How many s, p, d and f electrons does Fm⁵⁵⁺ have?

Fm⁵⁵⁺ (rhodium-like fermium) has 45 electrons and a fixed nucleus, with H = Σᵢ(−½∇ᵢ² − 100/rᵢ) + W (continuum, nonrelativistic, atomic units), where W sums 1/rᵢⱼ over 990 pairs. Let n count the electrons with orbital angular momentum l. Bound ⟨n⟩ in an exact ground state, of energy E.

Bounds are rounded outwards (lower ones down, upper ones up). The gap and percentages come from the printed numbers.

The Hartree–Fock determinant [Kr] 4d⁹ ²D gives E ≤ −29081. So for any number t, a lower bound L on H + tn gives, in the ground state, t⟨n⟩ ≥ L − E ≥ L + 29081. Smearing the 45 electrons to Gaussians of width s lowers their repulsion, and their difference from a screening charge (charges q shaped like exp(−r²/a²)) has a positive Coulomb energy. Dropping that square gives Onsager's inequality W ≥ Σᵢu(rᵢ) − D, with u(r) = maxₛ[Σq erf(r/√(a² + s²))/r − 1/(√(2π)s)] and D = ΣΣqq′/√(π(a² + a′²)). That leaves independent electrons, whose lowest levels we add up. At t = 0, (q, a) = (1.6, 0.014), (5.5, 0.04), (15.9, 0.097), (22, 0.25) gives D ≤ 5824.26 (the unrounded sum of self-energies near 72.9, 302, 1040, 772 and cross terms near 234, 293, 159, 940, 539, 1472). At a few radii, with one term for each Gaussian and the smeared electron's self-energy last, adding the terms as rounded:

r | best s | u(r) | screened charge 100 − ru
0.01 | 0.010 | 94 + 148 + 183 + 99 − 40 = 484 | 95.2
0.02 | 0.013 | 69 + 137 + 181 + 99 − 31 = 455 | 90.9
0.05 | 0.022 | 31.8 + 96.6 + 166.3 + 97.6 − 18.1 = 374.2 | 81.3
0.1 | 0.035 | 16.0 + 54.6 + 131.9 + 93.4 − 11.4 = 284.5 | 71.6
0.2 | 0.066 | 8.0 + 27.5 + 78.2 + 79.9 − 6.0 = 187.6 | 62.5
0.5 | 0.18 | 3.20 + 11.00 + 31.78 + 43.04 − 2.22 = 86.80 | 56.6

Lower bounds on the filled levels of −½∇² − 100/r + u are 1s² −4530.99, 2s² −894.08, 2p⁶ −872.89, 3s² −309.80, 3p⁶ −299.27, 3d¹⁰ −279.28, 4s² −145.67, 4p⁶ −140.67, 4d⁹ −131.48, so E ≥ −23614.18 − 5824.26 ≥ −29439. That gap, 358 or 1.2% of the upper bound's size, gets divided by t, so t can't be small, while a large t distorts the atom.

The term tn shifts every level of one l by t, so t > 0 bounds the count from below and t < 0 from above. Each time the screening is refitted and the levels are refilled. An l that the determinant leaves empty is only lowered. The table has the best t of a round series, and, if that gives information, a smaller and a larger one.

l | t | L | count
s | 100 | −28799 | ≥ 2.8
s | 200 | −28218 | ≥ 4.3
s | 500 | −27018 | ≥ 4.1
s | −50 | −29844 | ≤ 15.3
s | −100 | −30392 | ≤ 13.2
s | −200 | −32382 | ≤ 16.6
p | 70 | −28484 | ≥ 8.5
p | 150 | −27524 | ≥ 10.3
p | 300 | −26436 | ≥ 8.8
p | −30 | −29979 | ≤ 30.0
p | −70 | −30813 | ≤ 24.8
p | −150 | −33033 | ≤ 26.4
d | 70 | −28632 | ≥ 6.4
d | 150 | −27832 | ≥ 8.3
d | 300 | −27455 | ≥ 5.4
d | −30 | −30030 | ≤ 31.7
d | −70 | −30859 | ≤ 25.4
d | −150 | −33018 | ≤ 26.3
f | −30 | −29643 | ≤ 18.8
f | −70 | −30205 | ≤ 16.1
f | −150 | −31558 | ≤ 16.6

With the s levels raised by 200, (q, a) = (1.7, 0.015), (5.3, 0.041), (14.1, 0.094), (23.6, 0.24) gives D ≤ 5683.72 and, per electron, the lower bounds 1s² −4340.45, 2p⁶ −879.07, 2s² −699.75, 3p⁶ −302.10, 3d¹⁰ −282.59, 4p⁶ −141.80, 4d¹⁰ −132.68, 4f³ −121.09, so H + tn ≥ −22534.19 − 5683.72 ≥ −28218. Compared with t = 0, the filling has 1 more in 4d and 3 more in 4f, with 2 fewer in 3s and 2 fewer in 4s. Hence the s count is ≥ (−28218 + 29081)/200 ≥ 4.3.

With the p levels raised by 150, (q, a) = (1.6, 0.014), (5.6, 0.041), (16, 0.1), (21.7, 0.24) gives D ≤ 5869.98 and, per electron, the lower bounds 1s² −4532.82, 2s² −893.30, 2p⁶ −722.54, 3s² −308.08, 3d¹⁰ −277.49, 3p⁶ −147.56, 4s² −144.96, 4d¹⁰ −130.64, 4f⁵ −118.69, so H + tn ≥ −21653.67 − 5869.98 ≥ −27524. Compared with t = 0, the filling has 1 more in 4d and 5 more in 4f, with 6 fewer in 4p. Hence the p count is ≥ (−27524 + 29081)/150 ≥ 10.3.

With the d levels lowered by 70, (q, a) = (1.9, 0.015), (7.9, 0.049), (18.5, 0.12), (16.4, 0.32) gives D ≤ 5571.11 and, per electron, the lower bounds 1s² −4540.54, 2s² −901.16, 2p⁶ −880.32, 3d¹⁰ −355.44, 3s² −315.73, 3p⁶ −305.32, 4d¹⁰ −205.79, 4s² −149.73, 5d⁵ −149.35, so H + tn ≥ −25287.21 − 5571.11 ≥ −30859. Compared with t = 0, the filling has 1 more in 4d and 5 more in 5d, with 6 fewer in 4p. Hence the d count is ≤ (−30859 + 29081)/(−70) ≤ 25.4.

Taking the best rows, and that each count lies between 0 and 45:

l | determinant | certified
s | 2 + 2 + 2 + 2 | 4.3 to 13.2
p | 6 + 6 + 6 | 10.3 to 24.8
d | 10 + 9 | 8.3 to 25.4
f | 0 | 0.0 to 16.1

The lower bounds account for 22.9 of the 45 electrons, or 51%. The table shows a positive mean count for s, p and d, and leaves that open for f.